Where Temple's bound loses for ¹A₁′, ³A₂″ and ³E′ in H₆⁴⁺ (triangular prism, R = 1.25 bohr)

Two electrons move in the continuum around fixed nuclei: a right triangular prism with every edge R has H(1), H(2) and H(3) at its base, and H(4), H(5) and H(6) above them in that order, where R = 1.25. In atomic units Ĥ = h₁ + h₂ + 1/r₁₂, with h = −∇²/2 − 1/r_H(1) − 1/r_H(2) − 1/r_H(3) − 1/r_H(4) − 1/r_H(5) − 1/r_H(6). Energies omit the nuclear repulsion, 9·1/1.25 + 6·1/1.768 ≈ 10.594. The point group is D3h, with H(1) at (0.72, 0, −0.63) and the others placed by symmetry. In each of the sectors ¹A₁′ (totally symmetric), ³A₂″ (transforming like z) and ³E′ (transforming like x), the levels are E₀ ≤ E₁ ≤ …, with each multiplet counted once. How is a trial function's residual spread over kinetic energy, and what does weighting it gain?

Bounds are rounded outwards (lower ones and ρ down, upper ones up), and gaps and percentages come from the printed numbers. Gaps, w and w·m are rounded up, and shares of ‖r‖² down.

Certified lower bounds on the levels of h include −4.615 (1a₁′), −3.342 (1a₂″), −3.136 (1e′), −2.127 (2a₁′), −1.829 (2e′), −1.600 (2a₂″), −1.539 (3e′) and −1.131 (3a₂″). Their sums bound the levels of Ĥ, as the repulsion is positive. Bazley's projection, 1/r₁₂ ≥ (Q r₁₂ Q)⁻¹ with Q spanned by the pairs of 35 orbitals, restores part of it:

sector | some low configurations without repulsion | Bazley's E₀ ≥ | Bazley's E₁ ≥
¹A₁′ | (1a₁′)² −9.230, 1a₁′ 2a₁′ −6.742, (1a₂″)² −6.684 | −8.383 | −6.208
³A₂″ | 1a₁′ 1a₂″ −7.957, 1a₁′ 2a₂″ −6.215, 1a₁′ 3a₂″ −5.746 | −7.363 | −5.839
³E′ | 1a₁′ 1e′ −7.751, 1a₁′ 2e′ −6.444, 1a₁′ 3e′ −6.154 | −7.156 | −5.962

For a normalized ψ of K symmetrized correlated Gaussians, λ = ⟨Ĥ⟩ is an upper bound and r = (Ĥ − λ)ψ is the residual. If λ < ρ ≤ E₁, then (Ĥ − E₀)(Ĥ − ρ) ≥ 0, which gives Temple's E₀ ≥ λ − ‖r‖²/(ρ − λ). Even with half its kinetic energy, h is certified to stay above −5.4. So with T the electrons' kinetic energy and any s > 0, Ĥ + c ≥ (T + s)/2 for c = 10.8 + s/2. Dividing the product by Ĥ + c discounts the residual's short wavelengths, and gives the weighted bound E₀ ≥ λ − μ(ρ + c)/(ρ − λ) for a certified μ ≥ 2⟨r|(T + s)⁻¹|r⟩. Both norms are rounded up far enough to cover the rounding of λ.

Both norms come from m(t) = ⟨r|exp(−tT)|r⟩, in which kinetic energies above about 1/t are damped: ‖r‖² = m(0), and μ must be at least 2∫exp(−st)m(t)dt over t > 0. That integrand is convex, so trapezoids overestimate it, and any μ ≥ Σ w·m will do. The weight w is exp(−st) times the lengths of the intervals beside t, with 2/s for the unbounded one. Each sector's first table has m for several bases, and that sum for the largest, all rounded up. Its second compares some smaller bases' gaps with their error, estimated by the height δ of their λ above the best one.

¹A₁′ has ρ = −6.208, s = 2 and c = 11.8:

t | m, K = 4 | m, K = 16 | m, K = 64 | w | w·m
0 | 0.900 | 0.189 | 0.0441 | 2.00×10⁻⁵ | 8.82×10⁻⁷
2×10⁻⁵ | not computed | not computed | 0.00442 | 0.000100 | 4.42×10⁻⁷
0.0001 | not computed | not computed | 0.00149 | 0.000480 | 7.16×10⁻⁷
0.0005 | not computed | 0.0194 | 0.000500 | 0.00190 | 9.50×10⁻⁷
0.002 | 0.314 | 0.0102 | 0.000172 | 0.00947 | 1.63×10⁻⁶
0.01 | 0.0887 | 0.00401 | 4.32×10⁻⁵ | 0.0471 | 2.04×10⁻⁶
0.05 | 0.0195 | 0.000858 | 8.11×10⁻⁶ | 0.172 | 1.40×10⁻⁶
0.2 | 0.00344 | 0.000128 | 9.56×10⁻⁷ | 0.637 | 6.09×10⁻⁷
1 | 0.000333 | 6.34×10⁻⁶ | 5.46×10⁻⁸ | 0.244 | 1.34×10⁻⁸

The sum is at most 8.69×10⁻⁶. With μ = 8.69×10⁻⁶ and λ = −8.3427411 the gap is 8.69×10⁻⁶·5.592/2.1347411 ≤ 0.0000228, against Temple's 0.0441/2.1347411 ≤ 0.0207. So E₀ ∈ [−8.3427639, −8.3427411].

K | λ | δ | ‖r‖² | μ | Temple gap/δ | weighted gap/δ
1 | −8.274 | 0.0687 | 2.11 | 0.160 | 15 | 6.3
2 | −8.317 | 0.0257 | 1.35 | 0.0596 | 25 | 6.1
4 | −8.3368 | 0.00594 | 0.900 | 0.0148 | 71 | 6.5
8 | −8.3412 | 0.00154 | 0.499 | 0.00386 | 152 | 6.6
16 | −8.34251 | 0.000231 | 0.189 | 0.000648 | 383 | 7.3

³A₂″ has ρ = −5.839, s = 2 and c = 11.8:

t | m, K = 4 | m, K = 16 | m, K = 64 | w | w·m
0 | 0.903 | 0.327 | 0.0447 | 2.00×10⁻⁵ | 8.94×10⁻⁷
2×10⁻⁵ | not computed | not computed | 0.00471 | 0.000100 | 4.71×10⁻⁷
0.0001 | not computed | not computed | 0.00188 | 0.000480 | 9.03×10⁻⁷
0.0005 | not computed | 0.0629 | 0.000705 | 0.00190 | 1.34×10⁻⁶
0.002 | 0.335 | 0.0155 | 0.000275 | 0.00947 | 2.61×10⁻⁶
0.01 | 0.110 | 0.00539 | 8.92×10⁻⁵ | 0.0471 | 4.21×10⁻⁶
0.05 | 0.0278 | 0.00158 | 1.94×10⁻⁵ | 0.172 | 3.34×10⁻⁶
0.2 | 0.00383 | 0.000270 | 2.59×10⁻⁶ | 0.637 | 1.65×10⁻⁶
1 | 0.000276 | 2.11×10⁻⁵ | 1.58×10⁻⁷ | 0.244 | 3.86×10⁻⁸

The sum is at most 1.55×10⁻⁵. With μ = 1.55×10⁻⁵ and λ = −7.3457606 the gap is 1.55×10⁻⁵·5.961/1.5067606 ≤ 0.0000614, against Temple's 0.0447/1.5067606 ≤ 0.0297. So E₀ ∈ [−7.3458220, −7.3457606].

K | λ | δ | ‖r‖² | μ | Temple gap/δ | weighted gap/δ
1 | −7.234 | 0.112 | 2.16 | 0.209 | 14 | 8.0
2 | −7.317 | 0.0288 | 1.53 | 0.0609 | 36 | 8.5
4 | −7.3381 | 0.00766 | 0.903 | 0.0176 | 79 | 9.1
8 | −7.3435 | 0.00226 | 0.506 | 0.00505 | 149 | 8.9
16 | −7.34533 | 0.000431 | 0.327 | 0.00114 | 504 | 10

³E′ has ρ = −5.962, s = 2 and c = 11.8:

t | m, K = 4 | m, K = 16 | m, K = 64 | w | w·m
0 | 0.861 | 0.271 | 0.0694 | 0.000100 | 6.94×10⁻⁶
0.0001 | not computed | not computed | 0.00546 | 0.000500 | 2.73×10⁻⁶
0.0005 | not computed | 0.0629 | 0.00233 | 0.00190 | 4.43×10⁻⁶
0.002 | 0.353 | 0.0309 | 0.000923 | 0.00947 | 8.75×10⁻⁶
0.01 | 0.134 | 0.0134 | 0.000338 | 0.0471 | 1.60×10⁻⁵
0.05 | 0.0383 | 0.00336 | 8.55×10⁻⁵ | 0.172 | 1.48×10⁻⁵
0.2 | 0.00618 | 0.000419 | 1.05×10⁻⁵ | 0.637 | 6.69×10⁻⁶
1 | 0.000352 | 3.23×10⁻⁵ | 4.69×10⁻⁷ | 0.244 | 1.15×10⁻⁷

The sum is at most 6.05×10⁻⁵. With μ = 6.05×10⁻⁵ and λ = −7.138306 the gap is 6.05×10⁻⁵·5.838/1.176306 ≤ 0.000301, against Temple's 0.0694/1.176306 ≤ 0.0590. So E₀ ∈ [−7.138607, −7.138306].

K | λ | δ | ‖r‖² | μ | Temple gap/δ | weighted gap/δ
1 | −7.033 | 0.105 | 1.92 | 0.192 | 17 | 10
2 | −7.105 | 0.0333 | 1.39 | 0.0665 | 37 | 10
4 | −7.127 | 0.0113 | 0.861 | 0.0222 | 65 | 9.8
8 | −7.1343 | 0.00401 | 0.519 | 0.00886 | 110 | 11

At most 2.72 m(t) of ‖r‖² can lie at kinetic energies T < 1/t, so the rest lies higher. That share is shown for the largest basis, using a lower bound on its ‖r‖². The table also gives the factors by which the error and the two norms fall as K grows, and the enclosure's width relative to the ionization energy (the ion's ground energy, from a separate trial function, less this level's upper bound: −4.614 + 8.342 = 3.728 for ¹A₁′, −4.614 + 7.345 = 2.731 for ³A₂″, −4.614 + 7.138 = 2.524 for ³E′).

sector | share of ‖r‖² | K | δ falls by | μ by | ‖r‖² by | width | seconds for the largest basis
¹A₁′ | 1 − 2.72·0.00442/0.0440 ≥ 72% at T > 50000 | 4 → 16 | 26 | 23 | 4.8 | 0.00061% | 61
³A₂″ | 1 − 2.72·0.00471/0.0445 ≥ 71% at T > 50000 | 4 → 16 | 18 | 15 | 2.8 | 0.0022% | 65
³E′ | 1 − 2.72·0.00546/0.0692 ≥ 78% at T > 10000 | 2 → 8 | 8.3 | 7.5 | 2.7 | 0.012% | 59